Bounds on the strength of the ¹A₁ → ¹B₂ line of divinyl ketone

Divinyl ketone, C₅H₆O, is the planar all-trans zigzag CH₂–CH–C(O)–CH–CH₂, numbered 1 to 5 in that order, with O6 on C3. Its chain bonds lie in the yz plane at ±30° to +y, with the even atoms towards +z, and all its angles are 120°. Its bonds, and their symmetric copies, are C1–C2 = 1.34, C2–C3 = 1.50, C3–O6 = 1.22 and C–H = 1.09 Å. Ĥ is the Coulomb Hamiltonian of 6 π electrons (38 more are frozen) in 6 orbitals: π₁² π₂² π₃² of Hartree–Fock (RHF) in cc-pVDZ, and the 3 virtual π combinations closest to the STO-3G space. Its rounded integrals define a finite-basis problem, not the continuum one. Energies are in mEh, with totals counted from E(RHF) = −267.671 Eh. The Fock levels are π₁ −544 (45% on O6), π₂ −385 (26% each on C2 and C4), π₃ −379 (24% on O6), π₄ 161 (28% on C3), π₅ 276 (26% each on C1 and C5) and π₆ 402 (35% on C3). Percentages are uncertified weights of orbitals on atoms and, below, of vectors in excitations i → a of the RHF determinant (only the largest are listed). The active orbitals are then relaxed to minimize the mean energy of the two states below (CASSCF), and keep their names.

ψ₀ is the lowest of 95 ¹A₁ states and ψ₁ the lowest of 80 ¹B₂ states (in C₂v), ω above it. Bound T = |⟨ψ₁|Σy|ψ₀⟩|, with the sum over electrons, in bohr, and this component's oscillator strength f = ⅔ωT² (ω in Eh), given sharp floors under the next level of each symmetry. The trial pairs φ₀, φ₁ start from the determinant with RHF's occupations and its best combination of single excitations (rank 0/1), and are improved by the Ritz method in their Krylov spaces. Bounds are rounded outwards. Widths are taken from the printed bounds; other table entries, intermediate steps and diagnostics use unrounded values.

As an exception, the bounds on f come from the printed ones on T and ω. The sines s₀ and s₁ and the margin e are rounded up, and the percentage after “at least” down.

ψ₁ is 44% π₂ → π₄, 13% π₂ π₃ → π₄² and 11% π₁ π₂ → π₄². The second levels, rounded down and proved by untimed Cholesky factorizations, are β = 194 for ¹A₁ (22% π₃ → π₄) and 263 for ¹B₂ (40% π₂ → π₄). Filling the highest eigenvalues of y in these orbitals, 4.71, 2.42 and 0, with 6 electrons gives ‖Σy‖ ≤ 14.3.

A trial state with mean energy E and spread σ is within an angle tan θ ≤ σ/(β − E) of its target; call the resulting sines s₀ and s₁. Let t = |⟨φ₁|Σy|φ₀⟩|, and let Δ_j = √(‖Σy φ_j‖² − t²) be the size of whatever else the operator makes of φ_j. Splitting each ψ along and across its φ, Cauchy–Schwarz puts T within e = s₁Δ₀ + s₀Δ₁ + s₀s₁‖Σy‖ of t cos θ₀ cos θ₁.

At Krylov 12, tan θ₀ ≤ 0.1621/(194 + 79.414) and tan θ₁ ≤ 4.801/(263 − 198.635), so s₀ = 0.000594 and s₁ = 0.0744. There t = 0.9976, Δ₀ = 1.87 (51% π₃ → π₅ and 28% π₂ → π₄) and Δ₁ = 3.26 (34% π₃ → π₄ and 28% π₂ → π₅). So e = 0.0744×1.87 + 0.000594×3.26 + 0.000594×0.0744×14.3 ≈ 0.142, and T lies between 0.9972×0.9976 − e and 0.9976 + e, in [0.85, 1.14]. Temple's corrections σ²/(β − E) are 9.62×10⁻⁵ and 0.358, which put ω in [277.69, 278.05] about E₁ − E₀ = 278.049.
trial pair | dimensions | ms | t | Δ₀ | Δ₁ | s₀ | s₁ | T | ω | f
rank 0/1 | 1/4 | 0.6 | 2.415 | 1.18 | 4.65 | no bound, as E > β | – | – | – | –
Krylov 2 | 2/2 | 0.6 | 2.181 | 0.993 | 4.39 | 0.388 | 0.971 | [0, 11] | [−35, 354] | ≤ 29
Krylov 4 | 4/4 | 1 | 1.899 | 1.01 | 3.97 | 0.0986 | 0.846 | [0, 4.4] | [207, 307] | [0, 4.0]
Krylov 6 | 6/6 | 2 | 1.520 | 1.47 | 3.52 | 0.0324 | 0.780 | [0, 3.2] | [206, 290] | [0, 2.0]
Krylov 8 | 8/8 | 3 | 1.163 | 1.77 | 3.25 | 0.00733 | 0.491 | [0, 2.2] | [260, 281] | [0, 0.91]
Krylov 12 | 12/12 | 3 | 0.9976 | 1.87 | 3.26 | 0.000594 | 0.0744 | [0.85, 1.14] | [277.69, 278.05] | [0.13, 0.25]
Krylov 16 | 16/16 | 4 | 0.9915 | 1.88 | 3.28 | 2.34×10⁻⁵ | 0.00714 | [0.978, 1.005] | [278.013, 278.018] | [0.1772, 0.1873]

At Krylov 16, 99% of e comes from the upper state's angle alone; the upper state is 64 below its β, and the lower one 273. T's interval, of first order in the errors, is 2.7% of its middle wide, while ω's, of second order, is 0.0018%. This space has no diffuse or outer correlating orbitals, so the real line can lie far from the model's. The starting pair gives f = 1.10, at least 487% too high.

Varying C2–C3, with new orbitals, Krylov 16 gives:
C2–C3 | upper state | s₀ | s₁ | T | ω
1.30 Å | 31% π₂ → π₄ and 22% π₂ π₃ → π₄² | 7.90×10⁻⁵ | 0.00594 | [0.793, 0.820] | [238.626, 238.630]
1.50 Å | 44% π₂ → π₄ and 13% π₂ π₃ → π₄² | 2.34×10⁻⁵ | 0.00714 | [0.978, 1.005] | [278.013, 278.018]
1.70 Å | 57% π₂ → π₄ and 12% π₁ π₂ → π₄² | 8.18×10⁻⁶ | 0.00928 | [1.120, 1.152] | [310.983, 310.988]
1.80 Å | 62% π₂ → π₄ and 11% π₁ π₂ → π₄² | 5.94×10⁻⁶ | 0.0110 | [1.169, 1.204] | [324.993, 325.000]

So T rises at each step from 1.30 Å to 1.80 Å. The energy ω rises at each step from 1.30 Å to 1.80 Å.